Quantum Max Cut on a centred wheel with 7 spokes

On 8 qubits, hᵢⱼ = (1 − SWAPᵢⱼ)/2 projects on a singlet. Bound the top eigenvalue λ of Σ hᵢⱼ over the 14 edges 1–2, 1–7, 1–8, 2–3, 2–8, 3–4, 3–8, 4–5, 4–8, 5–6, 5–8, 6–7, 6–8, 7–8.

Bounds are rounded outwards (lower ones down, upper ones up). Percentages come from the printed bounds, and the share of λ that the matching achieves is rounded down.

Any state's score bounds λ from below. A maximum cut, {1,4,6,8} | {2,3,5,7}, misses 1–8, 2–3, 4–8, 6–8, and scores 10/2 as a product state. Singlets on the matching 1–2, 3–4, 5–6, 7–8 leave 1/4 on the other edges, and score 4 + 10/4 = 6.5.

From above, a star of d edges has Σh ≤ (d+1)/2, so the positive parts of 2⟨h⟩ − 1 form a fractional matching. Its dual, yᵢ + yⱼ ≥ 1 with y = 1/2 on every vertex, gives λ ≤ (14 + 4)/2 = 9.

Squares of Hermitian operators are nonnegative, and expand by h² = h and {hᵢⱼ, hᵢₖ} = (hᵢⱼ + hᵢₖ − hⱼₖ)/2. Images are under the 14 symmetries generated by (2 7)(3 6)(4 5) and (1 2 3 4 5 6 7).
  (7 − 4(h₁₂ + h₁₇ + h₁₈))² = 49 − 24(h₁₂ + h₁₇ + h₁₈) − 8(h₂₇ + h₂₈ + h₇₈), weight 3, 7 images
  (3 − 2(h₁₂ + h₁₈ + h₂₈))² = 9 − 6(h₁₂ + h₁₈ + h₂₈), weight 4, 7 images
The weighted sum is ≥ 0, with constant 7×3×49 + 7×4×9 = 1281. Dropping non-edges, each coefficient of −h should reach 168:
  7 edges like 1–2: 2×3×24 + 4×6 = 168
  7 edges like 1–8: 3×24 + 2×3×8 + 2×4×6 = 168
So λ ≤ 1281/168 = 7.625.

Diagonalization certifies 7.10517 ≤ λ ≤ 7.10518. Measured from the lower end, the stars are 27% off and these squares 7.3%. At level k of a hierarchy, a semidefinite program finds the best sum of squares of degree-k polynomials in Paulis or swaps:
  Pauli level 1 (4 moments): λ ≤ 8.9206, 26% off
  swap level 1 (25 moments): λ ≤ 7.2554, 2.1% off
  Pauli level 2 (25 moments): λ ≤ 7.1525, 0.67% off
  swap level 1 plus products of two edges (60 moments, 0.1 s): λ ≤ 7.10518, <0.001% off

Uncertified ⟨h⟩ at swap level 1 (in brackets, one of several top eigenstates, symmetrized), for one edge of each symmetry class: 0.67 (0.66) on 1–2, 0.36 (0.36) on 1–8.

Total spin 4 scores 0. For each lower total spin S, the top eigenvalue, and its bound from swap level 1 with ⟨hS²⟩ = S(S+1)⟨h⟩ imposed:
  S = 3, irrep [7,1], dimension 8 − 1 = 7: 4; bound 4.001
  S = 2, irrep [6,2], dimension 28 − 8 = 20: x/2 ≈ 5.401, where x³ − 28x² + 259x − 791 = 0; bound 5.497
  S = 1, irrep [5,3], dimension 56 − 28 = 28: 6.556; bound 6.788
  S = 0, irrep [4,4], dimension 70 − 56 = 14: 7.105; bound 7.221
Only S = 0 has a bound reaching λ.

By the printed squares alone, the matching achieves 6.5/7.625 ≥ 85.2% of λ.